A wire network of seven cells at flux 2/5 per square

· 1 2 · · ·
3 4 2 2 2 5
6 4 4 4 7 ·

Equal digits mark the unit squares of one cell, and thin wires follow the cells' outlines. With f = 2/5 flux quanta per square, bound the lowest eigenvalue λ of (−i d/ds − a)², where a is the vector potential along a wire and junctions are Kirchhoff. In a superconductor, λ sets the Little–Parks shift of Tc.

Bounds are rounded outwards (lower ones down, upper ones up). Percentages come from the printed bounds.

From the picture's lower left corner, the junctions are at A(2, 3), B(1, 2), C(2, 2), D(5, 2), E(0, 1), F(1, 1), G(4, 1), H(5, 1), I(1, 0), J(4, 0). A ring of length P whose flux is δ from an integer costs at least (2πδ/P)². Share out each wire's kinetic energy among rings:

cells enclosed | wires | P | flux | level | share | share×level ≥
1 | AB AC BC | 4 | 2/5 | π²/25 | 1/4 | 0.0986
2 | AC AD CG DH GH | 10 | 8/5 | 4π²/625 | 1/2 | 0.0315
3 | BE BF EF | 4 | 2/5 | π²/25 | 1/4 | 0.0986
4 | BC BF CG FI GJ IJ | 10 | 8/5 | 4π²/625 | 1/2 | 0.0315
5 | DH DH′ | 4 | 2/5 | π²/25 | 1/4 | 0.0986
6 | EF EI FI | 4 | 2/5 | π²/25 | 1/4 | 0.0986
7 | GH GJ HJ | 4 | 2/5 | π²/25 | 1/4 | 0.0986
1, 2, 4, 5, 7 | AB AD BF DH′ FI HJ IJ | 16 | 22/5 | π²/400 | 1/4 | 0.0061
2, 3, 4, 6, 7 | AC AD BC BE DH EI HJ IJ | 16 | 22/5 | π²/400 | 1/4 | 0.0061

No wire's shares may exceed 1 in all, and each wire collects share×level from every ring through it. The phase θ is for later.

wire | cells beside it | ℓ | θ = 2πf∫x dy | share used | cost per probability
AB | 1 | 2 | −4π/5 | 1/2 | 0.0986 + 0.0061 = 0.1047
AC | 1, 2 | 1 | −8π/5 | 1 | 0.0986 + 0.0315 + 0.0061 = 0.1362
AD | 2 | 4 | −12π/5 | 1 | 0.0315 + 0.0061 + 0.0061 = 0.0437
BC | 1, 4 | 1 | 0 | 1 | 0.0986 + 0.0315 + 0.0061 = 0.1362
BE | 3 | 2 | 0 | 1/2 | 0.0986 + 0.0061 = 0.1047
BF | 3, 4 | 1 | −4π/5 | 1 | 0.0986 + 0.0315 + 0.0061 = 0.1362
CG | 2, 4 | 3 | −8π/5 | 1 | 0.0315 + 0.0315 = 0.0630
DH | 2, 5 | 1 | −4π | 1 | 0.0315 + 0.0986 + 0.0061 = 0.1362
DH′ | 5 | 3 | −24π/5 | 1/2 | 0.0986 + 0.0061 = 0.1047
EF | 3, 6 | 1 | 0 | 1/2 | 0.0986 + 0.0986 = 0.1972
EI | 6 | 2 | 0 | 1/2 | 0.0986 + 0.0061 = 0.1047
FI | 4, 6 | 1 | −4π/5 | 1 | 0.0315 + 0.0986 + 0.0061 = 0.1362
GH | 2, 7 | 1 | 0 | 3/4 | 0.0315 + 0.0986 = 0.1301
GJ | 4, 7 | 1 | −16π/5 | 3/4 | 0.0315 + 0.0986 = 0.1301
HJ | 7 | 2 | −4π | 3/4 | 0.0986 + 0.0061 + 0.0061 = 0.1108
IJ | 4 | 3 | 0 | 1 | 0.0315 + 0.0061 + 0.0061 = 0.0437

The cheapest wire bounds the whole, so λ ≥ 0.0437, set by AD and IJ. From above, London's trial state has constant modulus. If its phase winds (0, 2, 0, 2, 0, 0, 0) times around the cells, its loop currents 2πj obey Kirchhoff's equations, with lengths as resistances and winding − flux as the source:

4j₁ − j₂ − j₄ = −2/5
−j₁ + 10j₂ − 3j₄ − j₅ − j₇ = 2 − 8/5
4j₃ − j₄ − j₆ = −2/5
−j₁ − 3j₂ − j₃ + 10j₄ − j₆ − j₇ = 2 − 8/5
−j₂ + 4j₅ = −2/5
−j₃ − j₄ + 4j₆ = −2/5
−j₂ − j₄ + 4j₇ = −2/5

Thus j ≈ (−0.09862, 0.00936, −0.13461, −0.00384, −0.09766, −0.13461, −0.09862), and Σj×(right side) ≈ 0.22786. Times 4π², over the total length 29, this gives λ ≤ 0.3102. The windings (0, 2, 0, 2, 0, 1, 0) give the next-lowest value, 0.3269.

Solving on each wire gives an exact count. The levels below k² number Σ⌊kℓ/π⌋ plus the negative pivots of the Hermitian matrix with diagonal Σ cot kℓ and off-diagonals −Σexp(iθ)/sin kℓ.

Here every kℓ is below π, so only the pivots count.

k | pivots, A to J | count
0.4545 | 2.57, 5.03, 1.83, 1.14, 3.18, 3.83, 3.46, 1.54, 1.76, 0.0041 | 0
0.4546 | 2.57, 5.02, 1.83, 1.14, 3.17, 3.83, 3.46, 1.53, 1.76, −0.0045 | 1

The count gives 0.206570 ≤ λ ≤ 0.206662. The rings reach 21% of that upper bound, and London's exceeds it by 50%.

The three methods at this and other fields:

flux f | rings' bound, best shares | λ | London's bound | windings
1/20 | 0.0178 | 0.0338 to 0.0339 | 0.0352 | (0, 0, 0, 0, 0, 0, 0)
1/10 | 0.0327 | 0.0558 to 0.0559 | 0.0693 | (0, 0, 0, 1, 0, 0, 0)
1/5 | 0.0266 | 0.0703 to 0.0705 | 0.0776 | (0, 1, 0, 1, 0, 0, 0)
3/10 | 0.0495 | 0.172 to 0.173 | 0.216 | (0, 1, 0, 2, 0, 0, 0)
2/5 | 0.0462 | 0.206570 to 0.206662 | 0.311 | (0, 2, 0, 2, 0, 0, 0)
1/2 | 0.0594 | 0.220 to 0.221 | 0.395 | (0, 2, 0, 2, 0, 1, 1)